The monomer–dimer gas on a three-dimensional net with coordination 4 and 6

The infinite net has sites A to E in each cell (r₁,r₂,r₃). The bonds are A–A(0,0,1), A–B, A–E(1,−1,0), B–B(0,0,1), B–C, B–D, B–E(0,−1,0), C–C(0,0,1), C–E, D–D(0,0,1), D–E and their translates, where a bare letter means cell 0. Dimers cover bonds, no two sharing a site, with activity z = 1. Bound the pressure p = lim (ln Z)/N per site.

Bounds are rounded outwards (lower ones down, upper ones up). Gaps and percentages come from the printed numbers.

By Heilmann–Lieb the matching polynomial's roots are real, with squares x ≤ 4(6 − 1) = 20. So p is the mean of g(x) = ½ ln(1 + x), whose derivatives alternate in sign. By Godsil, ⟨xᵏ⟩ counts closed walks of length 2k on the tree of self-avoiding paths.

From A, the paths of 1, 2, … steps number 4, 14, 52, 180, 606, and the closed walks of 2, 4, … steps 4, 4² + 3×3 + 5 = 30, 4³ + 2×4×14 + 3×3² + 5² + 52 = 280, then 2936 and 33038.
From B, the paths of 1, 2, … steps number 6, 22, 70, 224, 774, and the closed walks of 2, 4, … steps 6, 6² + 4×3 + 2×5 = 58, 6³ + 2×6×22 + 4×3² + 2×5² + 70 = 636, then 7396 and 89038.
From C or D, the paths of 1, 2, … steps number 4, 14, 52, 178, 600, and the closed walks of 2, 4, … steps 4, 4² + 5 + 3×3 = 30, 4³ + 2×4×14 + 5² + 3×3² + 52 = 280, then 2934 and 32974.
From E, the paths of 1, 2, … steps number 4, 14, 52, 182, 602, and the closed walks of 2, 4, … steps 4, 4² + 3×3 + 5 = 30, 4³ + 2×4×14 + 3×3² + 5² + 52 = 280, then 2938 and 33108.
With four rings of 4 bonds per cell, the mean first departs from that on the tree of all non-reversing paths at k = 4: 3834 − 8×4/5 = 19138/5.

For k = 0, 1, …, the moments mₖ = ⟨xᵏ⟩ begin 1, 22/5, 178/5, 1756/5, 19138/5, 221132/5, 2652652/5, 32646608/5. The means of (20 − x)xᵏ begin 78/5, 262/5, 1804/5, 15982/5, 161628/5, 1769988/5.

A Gauss, Radau or Lobatto rule replaces the spectrum by a few weighted nodes with the same moments up to order K, fixing none, one or both ends of x's range as nodes. The others are the roots of a polynomial that is orthogonal under the weight which vanishes at those ends. The rule integrates a Hermite interpolant of g, whose remainder has one sign, so rules with a node at 0 give lower bounds and the others upper bounds.
K = 1: Lobatto gives (39/50) g(0) + (11/50) g(20), so p ≥ 0.334.
   Gauss gives g(22/5), so p ≤ 0.844.
K = 2: Radau gives (203/445) g(0) + (242/445) g(89/11), so p ≥ 0.600.
   Radau gives 0.93744 g(131/39) + (203/3245) g(20) ≈ 0.6901 + 0.0952, so p ≤ 0.786.
K = 3: Lobatto gives 0.3995 g(0) + 0.58029 g(902/131) + 0.02022 g(20) ≈ 0 + 0.59916 + 0.03078, so p ≥ 0.629.
   Gauss, from the roots of 203x² − 2432x + 3474, gives 0.6835 g(1.658) + 0.3165 g(10.32) ≈ 0.3341 + 0.3840, so p ≤ 0.719.
K = 4: Radau, from the roots of 193x² − 3013x + 8973, gives 0.2883 g(0) + 0.5079 g(4.006) + 0.2038 g(11.61) ≈ 0 + 0.409 + 0.258, so p ≥ 0.667.
   Radau, from the roots of 18017x² − 193487x + 233217, gives 0.6303 g(1.384) + 0.36315 g(9.3555) + 0.006520 g(20) ≈ 0.2738 + 0.4244 + 0.0099, so p ≤ 0.709.
K = 5: Lobatto, from the roots of 233217x² − 3378752x + 9038147, gives 0.2661 g(0) + 0.4931 g(3.540) + 0.2388 g(10.95) + 0.002000 g(20) ≈ 0 + 0.373 + 0.296 + 0.003, so p ≥ 0.672.
   Gauss, from the roots of 116397x³ − 2223262x² + 10277257x − 6950430, gives 0.4823 g(0.8133) + 0.3726 g(5.952) + 0.1451 g(12.34) ≈ 0.144 + 0.361 + 0.188, so p ≤ 0.693.

Gaps are relative to the last row's midpoint, p ≈ 0.685, and some odd K are skipped.
K | p ≥ | p ≤ | gap/p
6 | 0.680 | 0.691 | 1.6%
7 | 0.6815 | 0.6869 | 0.79%
8 | 0.6834 | 0.6863 | 0.42%
10 | 0.68432 | 0.68513 | 0.12%
12 | 0.68456 | 0.68481 | 0.036%
14 | 0.684633 | 0.684706 | 0.011%
These rules and 14 exact moments took 7 s. The Mayer series begins 11/5 − 89/10 + 878/15 − 9569/20 ≈ −426.6, with growing terms. Over a range of z, K = 8 gives:
z | p ≥ | p ≤
1/4 | 0.316158 | 0.316191
1/2 | 0.48001 | 0.48044
1 | 0.6834 | 0.6863
2 | 0.919 | 0.931
4 | 1.177 | 1.208
10 | 1.539 | 1.614

The covered share of the sites is ρ = ⟨zx/(1 + zx)⟩. Its derivatives in x alternate too, and the rules without the top node are Padé approximants. These are the first few.
ρ ≤ 22z/(5 + 22z) ≤ 0.8149
ρ ≥ 242z/(55 + 445z) = 0.4840
ρ ≤ (4466z + 17370z²)/(1015 + 12160z + 17370z²) ≤ 0.7149
ρ ≥ (4246z + 31932z²)/(965 + 15065z + 44865z²) ≥ 0.5941
ρ ≤ (2560734z + 28193098z² + 34752150z³)/(581985 + 11116310z + 51386285z² + 34752150z³) ≤ 0.6696
K = 14 gives 0.64338 ≤ ρ ≤ 0.64395. The Bethe approximation, which ignores rings, gives p ≈ 0.68410, and that lies 0.078% of p below the lower bound.